Lowest level of a polyomino of 18 squares with repulsive walls

· · A B C D
E F G H I J
K L M N O ·
P Q R · · ·

In the union of these 18 unit squares, a particle has the energy ∫|∇ψ|² + ∮αψ², so that ∂ψ/∂n + αψ = 0 on the boundary. Here α = 3 on every wall. Bound the lowest eigenvalue λ, in the continuum. How does λ respond to a change of one wall?

Bounds are rounded outwards (lower ones down, upper ones up). Gaps come from the printed bounds.

A constant ψ gives λ ≤ (3×20)/18 = 10/3. Along a straight run of squares, the energy per unit probability is at least the lowest level of an interval with the same length and end coefficients.

direction | runs | length | α at the ends | level ≥
along x | ABCD | 4 | 3, 3 | 0.455
along x | EFGHIJ | 6 | 3, 3 | 0.222
along x | KLMNO | 5 | 3, 3 | 0.308
along x | PQR | 3 | 3, 3 | 0.741
along y | AGMR | 4 | 3, 3 | 0.455
along y | BHN, CIO, EKP, FLQ | 3 | 3, 3 | 0.741
along y | DJ | 2 | 3, 3 | 1.421

No square's two runs are cheaper than G's, so slicing gives λ ≥ 0.677.

From above, try a piecewise bilinear ψ with these corner values:

 ·  ·  1  4  4  3  1
 1  3  7 15 14  8  2
 3 12 17 18 14  5  0
 3 11 14  7  4  1  ·
 1  3  4  1  ·  ·  ·

Summed over A to R, ∫|∇ψ|² = (640 + 664 + 436 + 166 + 412 + 664 + 424 + 60 + 360 + 220 + 436 + 124 + 412 + 736 + 546 + 336 + 514 + 550)/6 = 3850/3 and ∫ψ² = (1954 + 3412 + 2104 + 520 + 1006 + 3754 + 7510 + 8400 + 3960 + 616 + 2110 + 6622 + 7246 + 4528 + 1560 + 888 + 2560 + 1792)/36 = 30271/18. The integral of ψ² is 210 where α = 3. So λ ≤ 34440/30271 ≤ 1.138.

Hersch's method gives each shared edge its own number p, and adds p∫ψ² over that edge to the energy on one side and −p∫ψ² on the other, which changes nothing in total. Each square then separates into intervals with these Robin coefficients at their ends (α at walls), and λ is at least the lowest square's level. The table gives each interval's two coefficients and its ground state, with rounded constants and coordinates measured within the square, and adds up the exact levels, each rounded down.

square | x ends: ground state | y ends: ground state | level ≥
A | (3, −0.14): sin(1.09x + 0.35) | (−0.82, 3): sinh(0.404(1−y) + 0.14) | 1.196 − 0.163 = 1.033
B | (0.14, 0.3): cos(0.647x − 0.21) | (−0.46, 3): sin(0.785(1−y) + 0.26) | 0.418 + 0.615 = 1.033
C | (−0.3, 0.73): sin(0.429(1−x) + 0.53) | (−0.34, 3): sin(0.919(1−y) + 0.30) | 0.184 + 0.844 = 1.028
D | (−0.73, 3): sin(0.213(1−x) + 0.071) | (−0.26, 3): sin(0.995(1−y) + 0.32) | 0.045 + 0.989 = 1.034
E | (3, −0.65): sin(0.472x + 0.16) | (−0.36, 3): sin(0.899(1−y) + 0.29) | 0.222 + 0.807 = 1.029
F | (0.65, −0.45): sinh(0.295x + 0.49) | (−0.18, 3): sin(1.06(1−y) + 0.34) | −0.087 + 1.129 = 1.042
G | (0.45, −0.02): cos(0.606x − 0.64) | (0.02, 0.82): cos(0.814y − 0.025) | 0.367 + 0.662 = 1.029
H | (0.02, 0.39): cos(0.605x − 0.033) | (0.25, 0.46): cos(0.813y − 0.30) | 0.366 + 0.661 = 1.027
I | (−0.39, 1.06): sin(0.457(1−x) + 0.41) | (0.55, 0.34): cos(0.905y − 0.55) | 0.209 + 0.819 = 1.028
J | (−1.06, 3): sinh(0.876(1−x) + 0.30) | (3, 0.26): sin(1.34y + 0.42) | −0.768 + 1.800 = 1.032
K | (3, −0.63): sin(0.516x + 0.17) | (0.46, 0.36): cos(0.875y − 0.48) | 0.266 + 0.764 = 1.030
L | (0.63, −0.09): cos(0.639x − 0.78) | (0.5, 0.18): cos(0.789y − 0.56) | 0.407 + 0.622 = 1.029
M | (0.09, 0.3): cos(0.607x − 0.15) | (0.9, −0.02): cos(0.812y − 0.84) | 0.367 + 0.659 = 1.026
N | (−0.3, 0.47): sin(0.166(1−x) + 0.34) | (3, −0.25): sin(1.00y + 0.32) | 0.027 + 1.007 = 1.034
O | (−0.47, 3): sin(0.772(1−x) + 0.25) | (3, −0.55): sin(0.659y + 0.22) | 0.596 + 0.434 = 1.030
P | (3, −0.56): sin(0.643x + 0.21) | (3, −0.46): sin(0.785y + 0.26) | 0.413 + 0.615 = 1.028
Q | (0.56, 0.02): cos(0.702x − 0.67) | (3, −0.5): sin(0.732y + 0.24) | 0.492 + 0.536 = 1.028
R | (−0.02, 3): sin(1.18(1−x) + 0.37) | (3, −0.9): sinh(0.597y + 0.20) | 1.390 − 0.357 = 1.033

Hence λ ≥ 1.026, set by M. Subdividing tightens this. Each row below uses the optimal p on its grid for the lower bound, and Rayleigh–Ritz with piecewise biquadratic functions for the upper one. Graded parts grow as 1:3:5:… from both ends.

parts per side | numbers p | functions | lower | upper | gap/upper | time
1 | 26 | 93 | 1.030 | 1.058 | 2.6% | 7 ms
2 equal | 124 | 329 | 1.0466 | 1.0554 | 0.83% | 10 ms
4 graded | 536 | 1233 | 1.0521 | 1.0550 | 0.27% | 40 ms
8 graded | 2224 | 4769 | 1.05416 | 1.05495 | 0.075% | 0.1 s
16 graded | 9056 | 18753 | 1.05473 | 1.05494 | 0.020% | 0.7 s

With a single wall changed, the same two methods give these enclosures of λ, for seven of the ten walls.

wall | α | lower | upper
top of EF | 3 → 0 | 0.8617 | 0.8625
left of A | 3 → 0 | 0.9900 | 0.9906
right of O | 3 → 0 | 1.012 | 1.014
left of EKP | 3 → 0 | 0.8465 | 0.8468
right of DJ | 3 → 0 | 1.016 | 1.018
bottom of PQR | 3 → 0 | 0.8202 | 0.8206
top of ABCD | 3 → 0 | 0.6709 | 0.6712